Closed-form bounds for a C₂₂H₁₆ hydrocarbon with four hexagons in the Hubbard model

The molecule is C₂₂H₁₆, with the SMILES C=CC=Cc1cc2ccc3ccccc3c2c2ccccc12. Its 22 carbons, numbered in that order, have one π orbital each, and the 25 bonds are 1–2–…–22, 5–22, 7–16, 10–15 and 17–22. The Hamiltonian is H = −t Σ hᵢⱼ + U Σ nᵢ↑nᵢ↓, where hᵢⱼ = Σσ (c†ᵢσ cⱼσ + h.c.) hops along a bond. Here t = 1 and U = 8, so energies are in units of t.

We bracket E₀, the lowest energy of this finite lattice model with 22 π electrons, from the bond graph and its spectrum. Working figures are rounded, while bounds come from interval arithmetic.

Bounds are rounded outwards (lower ones down, upper ones up), and working figures to the nearest. Gaps and percentages come from the printed bounds, and a percentage after “at least” is rounded down.

The graph is bipartite, with the 11 atoms 1, 3, 5, 7, 9, 11, 13, 15, 17, 19 and 21 on one sublattice and 11 on the other, so by Lieb's theorem the ground state has spin 0. Its adjacency matrix A has no zero eigenvalues, and the eigenvalues are ±x, where y = x² solves y¹¹ − 25y¹⁰ + 265y⁹ − … − 64 = 0. So x = 2.5323, 2.1794, 1.8296, 1.7226, 1.4142 (twice), 1.1310, 1, 0.8409, 0.6201 and 0.3900. Dropping the repulsion gives E₀ ≥ −2Σx ≥ −30.149.

At half filling the repulsion equals 4Σ(nᵢ − 1)². Give each atom all of its repulsion and half of each hop. Its d neighbours act as one orbital with hopping √d/2, so that star's lowest energy is 2 − √(4 + d). With one of degree 1, 14 of degree 2 and seven of degree 3, E₀ ≥ −0.2361 − 14×0.4495 − 7×0.6458 = −11.0497.

Langer and Mattis's bound splits H − 44 by spin, into two copies of Tσ + 2Σsᵢ(nᵢσ − ½), where Tσ is one spin's hopping and sᵢ = 2nᵢ,−σ − 1 = ±1 is conserved. With s the diagonal matrix of those signs, each is at least −½tr√(A² + 4 − 2(As + sA)). Changing sign on one sublattice reverses only the last term, so by concavity it can be dropped:
E₀ ≥ 44 − tr√(A² + 4) ≈ 44 − 2(3.2268 + 2.9580 + 2.7106 + 2.6396 + 2×2.4495 + 2.2976 + 2.2361 + 2.1696 + 2.0939 + 2.0377) = −10.5378, and the certified bound is E₀ ≥ −10.538.

Counting closed walks avoids the eigenvalues. From tr A² = 50, Jensen's inequality gives E₀ ≥ 44 − 22√(25/11 + 4) ≥ −11.100. The graph has 25 bonds, 35 two-bond paths, 51 three-bond paths, seven three-armed stars and four 6-cycles, so tr A⁴ = 2×25 + 4×35 = 190 and tr A⁶ = 2×25 + 12×35 + 6×51 + 12×7 + 12×4 = 908. The Gauss rule with these moments of y = x² has nodes at the roots of 140y² − 873y + 775, 1.072 and 5.164, with weights 15.544 and 6.456. It can only overestimate √(y + 4), whose fourth derivative is negative, so E₀ ≥ −10.551, which recovers 98% of the 0.562 that Jensen lost.

For upper bounds, let the two spins fill the negative levels of −A with opposite staggered potentials ±Δ. At Δ = 3.7, with ω = √(x² + Δ²), each eigenvalue ±x contributes −x²/ω to the hopping energy and Δ/ω to the total staggered moment.

x | eigenvalues | ω | x²/ω | Δ/ω
2.5323 | 2 | 4.484 | 1.430 | 0.825
2.1794 | 2 | 4.294 | 1.106 | 0.862
1.8296 | 2 | 4.128 | 0.811 | 0.896
1.7226 | 2 | 4.081 | 0.727 | 0.907
1.4142 | 4 | 3.961 | 0.505 | 0.934
1.1310 | 2 | 3.869 | 0.331 | 0.956
1.0000 | 2 | 3.833 | 0.261 | 0.965
0.8409 | 2 | 3.794 | 0.186 | 0.975
0.6201 | 2 | 3.752 | 0.102 | 0.986
0.3900 | 2 | 3.720 | 0.041 | 0.995

The hopping energy is −12.010, and the moment per atom is m = 0.9305. Each atom's double occupancy is (1 − mᵢ²)/4, and uneven moments only lower the total, so this spin-density wave's repulsion is at most 44(1 − m²) ≈ 5.903, and E₀ ≤ −6.107. A self-consistent unrestricted determinant reaches −6.117, with |n↑ − n↓| = 0.97 (1), 0.94 (2, 3, 4, 6, 8, 9, 11, 12, 13, 14, 18, 19, 20, 21) and 0.91 (5, 7, 10, 15, 16, 17, 22) on the atoms in brackets.

A product of singlets puts the six-electron ground state on the hexagons {5, 6, 7, 16, 17, 22} and {10, 11, 12, 13, 14, 15} (at most −2.0481 each) and the two-electron one on 1–2, 3–4, 8–9, 18–19 and 20–21 (4 − √20 = −0.4721 each). The other eight bonds average to zero, so E₀ ≤ −6.456.

With the product of singlets, −10.538 ≤ E₀ ≤ −6.456, a gap of 63% of that state's binding energy from separate atoms. A matrix-product state of bond dimension 200 reaches −7.949, so at least 36% of that gap is on the upper side. The ground state is also a trial state at any other U′, with energy E₀ + (U′ − 8)D, where D = Σ⟨nᵢ↑nᵢ↓⟩. Langer and Mattis's bound is −16.284 at U′ = 4 and −5.189 at U′ = 18.5, so (−5.189 + 7.949)/10.5 ≤ D ≤ (−7.949 + 16.284)/4. The mean double occupancy D/22 therefore lies between 0.011 and 0.095.